Certified bond orders and spin densities of a C₉H₉ radical with one pentagon in the Pariser–Parr–Pople model

The molecule is C₉H₉, with the SMILES [CH2]C1=CC(=C)C(=C)C1=C. Its nine carbons, numbered in that order, have one π orbital each, and the nine bonds are 1–2–3–4–5, 6–7, 8–9, 2–8, 4–6 and 6–8. The Hamiltonian is H = −t Σ hᵢⱼ + U Σ nᵢ↑nᵢ↓ + Σ Vᵢⱼ(nᵢ − 1)(nⱼ − 1), where hᵢⱼ = Σσ (c†ᵢσ cⱼσ + h.c.) hops along a bond. Here t = 2.4 eV and U = 11.26 eV. The geometry is idealized as flat, with bonds of 1.4 Å, regular rings and radial bonds from the rings. The last sum has each pair of atoms once. At r Å apart, Vᵢⱼ is Ohno's form U/√(1 + (Ur/14.4)²) rounded to 0.01 eV, which at the shortest distances gives 7.59 eV at 1.40 Å, 5.54 eV at 2.265 Å and 5.14 eV at 2.49 Å.

Consider the lowest state of this finite lattice model with nine π electrons and total spin S = Sᶻ = 1/2, or the equal mixture if there are several. We bound its expectation values of 12 local operators X, such as h₆₇, Sᶻ₃, n₁↑n₁↓ and S₆·S₇. A bond's order is ⟨hᵢⱼ⟩/2.

Bounds are rounded outwards (lower ones down, upper ones up, after a tiny safety margin that can shift even round values). Ratios and percentages come from the printed numbers.

The Hückel levels are −5.647, −3.254, −2.785, −1.145, 0, 1.353, 1.770, 4.679 and 5.029 eV, so nine free electrons leave an open shell, with one in the orbital at 0 eV. Atom by atom, the frontier orbital is (0.58, 0, −0.58, 0, 0.58, 0, 0, 0, 0) at 0 eV. A Lanczos vector of spin 1/2 over 15,876 determinants shows that the lowest doublet has ⟨H⟩ ≤ −18.1856 eV, against −16.9044 eV for the best determinant found, a correlation energy of 1.2812 eV. So that doublet's ⟨X⟩ lies between the least and greatest values over all moments that obey its ceiling on ⟨H⟩, make ⟨A†B⟩ a positive semidefinite matrix, and have ⟨A†Z⟩ = 0 for Z = Σnᵢ − 9 and the total Sᶻ − 1/2 and S⁺. They are also invariant under the symmetry (1↔5, 2↔4, 6↔8, 7↔9). A and B run over 1, cᵢσ, nᵢ, nᵢ↑nᵢ↓, cᵢ↑cᵢ↓ and the spins Sᵢ and the families below, together with adjoints, spin-rotated images and i ↔ j.

level | added | moments | ⟨H⟩ ≥ | room under the ceiling | room/correlation energy | seconds for all X
1 | nᵢ↓cᵢ↑ on the 9 atoms | 375 | −21.3380 | 3.1524 | 246% | 7.6
2 | c†ᵢσ cⱼσ′ and cᵢσ cⱼσ′ on the 9 bonds | 969 | −19.4084 | 1.2228 | 95% | 67
3 | Sᶻᵢcⱼ↑ + S⁻ᵢcⱼ↓ on the 9 bonds; nᵢcⱼ↑ on the 9 bonds | 1882 | −18.7221 | 0.5365 | 42% | 250
4 | stationarity conditions, ⟨[H, A†B]⟩ = 0, true of any eigenstate, for A and B of the form cᵢ↑ or nᵢ↓cᵢ↑ | 2010 | −18.7212 | 0.5356 | 42% | 270

Each end of each interval on ⟨X⟩ has its own verified certificate.

X | free electrons | level 1 | level 2 | level 3 | level 4 | symmetry-averaged trial state
h₁₂ | 1.453 | [0.21, 1.96] | [0.64, 1.78] | [0.895, 1.698] | [0.922, 1.634] | 1.404
h₂₃ | 1.093 | [−0.02, 1.42] | [0.47, 1.39] | [0.636, 1.308] | [0.709, 1.293] | 1.007
h₂₈ | 0.732 | [−0.21, 1.61] | [0.26, 1.32] | [0.350, 1.107] | [0.354, 1.106] | 0.643
h₆₇ | 1.683 | [0.29, 2.00] | [0.73, 1.89] | [1.075, 1.839] | [1.076, 1.838] | 1.628
h₆₈ | 0.771 | [−0.65, 1.85] | [0.06, 1.56] | [0.218, 1.286] | [0.220, 1.284] | 0.674
h₆₇ − h₂₈ | 0.951 | [−0.89, 2.04] | [−0.31, 1.52] | [0.131, 1.397] | [0.132, 1.392] | 0.985
Sᶻ₂ | 0.000 | [−0.23, 0.32] | [−0.17, 0.20] | [−0.141, 0.135] | [−0.110, 0.089] | −0.060
Sᶻ₃ | 0.167 | [−0.25, 0.51] | [−0.21, 0.45] | [−0.134, 0.398] | [−0.105, 0.351] | 0.226
n₁↑n₁↓ | 0.215 | [−0.01, 0.55] | [0.00, 0.35] | [0.023, 0.270] | [0.048, 0.212] | 0.127
n₂↑n₂↓ | 0.255 | [0.00, 0.63] | [0.04, 0.45] | [0.085, 0.353] | [0.121, 0.297] | 0.200
S₂·S₈ | −0.050 | [−0.62, 0.62] | [−0.36, 0.13] | [−0.221, 0.044] | [−0.221, 0.043] | −0.062
S₆·S₇ | −0.266 | [−0.69, 0.69] | [−0.58, −0.06] | [−0.509, −0.186] | [−0.508, −0.187] | −0.393

Level 3 proves that bond 6–7 has a higher order than 2–8. Level 4 proves that the interaction lowers ⟨n₁↑n₁↓⟩. No level proves that the interaction lowers ⟨S₆·S₇⟩ or that the spin density on atom 2 is negative, as in the trial state. Subtracting level 4's intervals of h₆₇ and h₂₈ would give [−0.030, 1.484], 1.20 times as wide as bounding the difference itself. Stationarity narrows the intervals by 0.3% for h₆₇ up to 34% for n₂↑n₂↓.

A worse trial state raises the ceiling. At level 3 the interval for h₂₈ then grows like this:

ceiling raised by | room | interval | width/√room
0 | 0.5365 | [0.350, 1.107] | 1.0
0.5 | 1.0365 | [0.196, 1.244] | 1.0
2 | 2.5365 | [−0.128, 1.503] | 1.0
8 | 8.5365 | [−0.881, 1.935] | 0.96

From the first row to the third, the width goes as the room to the power 0.49, near the ½ expected if the least energy at fixed ⟨X⟩ is quadratic in ⟨X⟩.